Lowest energy at 3 flux quanta per cell in a rectangular lattice with plane group p2mg

A spinless charge in the infinite plane has H = (−i∇ − A)² + V, with

V = −0.1 C₁ − 0.2 C₂ + 0.1 C₃
C₁ = cos y
C₂ = sin x sin y
C₃ = cos 2x

The coordinates are the phases bᵢ·r of the cell's reciprocal basis, so ∇² = ∂x² + 1.5∂y², with energies in units of ħ²b₁²/2m. Reciprocal vectors G = (h, j) have integer entries, and |G|² = h² + 1.5j². Lengths are in units of 1/b₁. The field B = curl A is uniform, and B times the cell's area is 2π × 3. Bound the bottom E₀ of the spectrum.

Bounds are rounded outwards (lower ones down, upper ones up) unless marked ≈, and the factors exp(−X/2) and √(1 − exp(−X)) below are rounded up. Percentages come from the printed numbers.

The cell's area is 4π²/√1.5, so B ≈ 0.584772601, and without V the Landau levels are (2n + 1)B. Term by term V ≥ −(0.1×1 + 0.2×1 + 0.1×1) = −0.4, and subdividing the cell proves V ≥ v = −0.324. Hence E₀ ≥ B + v ≥ 0.2607. By the diamagnetic inequality, E₀ is also at least its value with no field, which plane waves put above −0.0088. To mix the two, let K = (−i∇ − A)² ≥ B and write H = 0.9K + (0.1K + V). The bracket is at least the bottom of −0.1∇² + V, which plane waves put above −0.0836. So E₀ ≥ 0.9B − 0.0836 ≥ 0.4426, better than either.

Let P project on the lowest Landau level. It turns a wave exp(iG·r) into exp(−X/2) times a unitary, with X = |G|²/2B. These are the waves of V and V²:

wave | G² | sum of coefficients' sizes ≤ | X | exp(−X/2) ≤
C₁ | 1.5 | 1 | 1.283 | 0.527
C₂ | 2.5 | 1 | 2.14 | 0.344
C₃ | 4 | 1 | 3.42 | 0.181
C₄ = cos 2x cos y | 5.5 | 1 | 4.70 | 0.096
C₅ = cos 2y | 6 | 1 | 5.13 | 0.077
C₆ = sin x sin 2y | 7 | 1 | 5.99 | 0.051
C₇ = cos 2x cos 2y | 10 | 1 | 8.55 | 0.014
C₈ = sin 3x sin y | 10.5 | 1 | 8.98 | 0.012
C₉ = cos 4x | 16 | 1 | 13.7 | 0.002

So ‖PVP‖ ≤ 0.1×0.527 + 0.2×0.344 + 0.1×0.181 = 0.1396. Each wave leaks out of the level with amplitude √(1 − exp(−X)), so the squared coupling to higher levels is at most (0.1×0.851 + 0.2×0.94 + 0.1×0.984)² ≤ 0.1381. It's also at most ‖PV²P‖, and
V² = 0.02 + 0.02 C₂ − 0.01 C₃ − 0.02 C₄ − 0.005 C₅ + 0.02 C₆ + 0.01 C₇ − 0.02 C₈ + 0.005 C₉
makes that at most 0.02 + 0.02×0.344 + 0.01×0.181 + 0.02×0.096 + 0.005×0.077 + 0.02×0.051 + 0.01×0.014 + 0.02×0.012 + 0.005×0.002 ≤ 0.0325. The two blocks of H are at least B − 0.1396 ≥ 0.44517 and 3B + v ≥ 1.43031. The 2×2 matrix with that diagonal and squared coupling 0.0325 gives E₀ ≥ 0.4132, which is no improvement. From above, the level's Gaussian state damps each wave by exp(−X). Centred at (1/2, 1/6)π, where C₁ ≈ 0.87, C₂ ≈ 0.50 and C₃ ≈ −1.00, it gives E₀ ≤ 0.5457.

The unitaries for (1, 0) and (0, 1) commute up to exp(±2πi × 1/3), so they reduce to 3×3 clock and shift matrices, times phases exp(iθ₁) and exp(iθ₂). Now let P keep N levels. At each θ, Ritz's method gives an upper bound. Any E < (2N + 1)B + v is a lower one if no eigenvalue falls below it on subtracting [PV²P − (PVP)²]/[(2N + 1)B + v − E] (Schur). The best state's energy is stationary in θ, so a grid of half-spacing δ misses it by at most ½Σ|V(G)|(|h| + |j|)²δ² ≈ 0.650δ², an allowance that the lower bounds include.

N | (2N + 1)B + v | E₀ ≥ | E₀ ≤ | width/(B − E₀) | allowance for θ | time
1 | 1.43 | 0.4939 | 0.5135 | 25% | 0.00024 | 0.3 s
2 | 2.60 | 0.5044 | 0.5124 | 10% | 2.7×10⁻⁵ | 0.7 s
4 | 4.94 | 0.50685 | 0.50757 | 0.93% | 3.0×10⁻⁶ | 1.1 s
8 | 9.62 | 0.506975 | 0.507001 | 0.033% | 3.0×10⁻⁶ | 1.8 s
20 | 23.65 | 0.5069769 | 0.5069800 | 0.0040% | 3.0×10⁻⁶ | 4.9 s

So 0.5069769 ≤ E₀ ≤ 0.5069800, and the lattice lowers the energy by between 0.0777926 and 0.0777958. The lowest level's upper bound alone finds 92% of the proved 0.0777926. At other fields:

flux quanta | B | E₀ | B − E₀
0 | 0 | [−0.0088, −0.0087] | [0.0087, 0.0088]
2 | 0.38985 | [0.3338, 0.3339] | [0.0559, 0.0561]
3 | 0.584772601 | [0.5069769, 0.5069800] | [0.0777926, 0.0777958]
6 | 1.16955 | [1.0467, 1.0469] | [0.1226, 0.1229]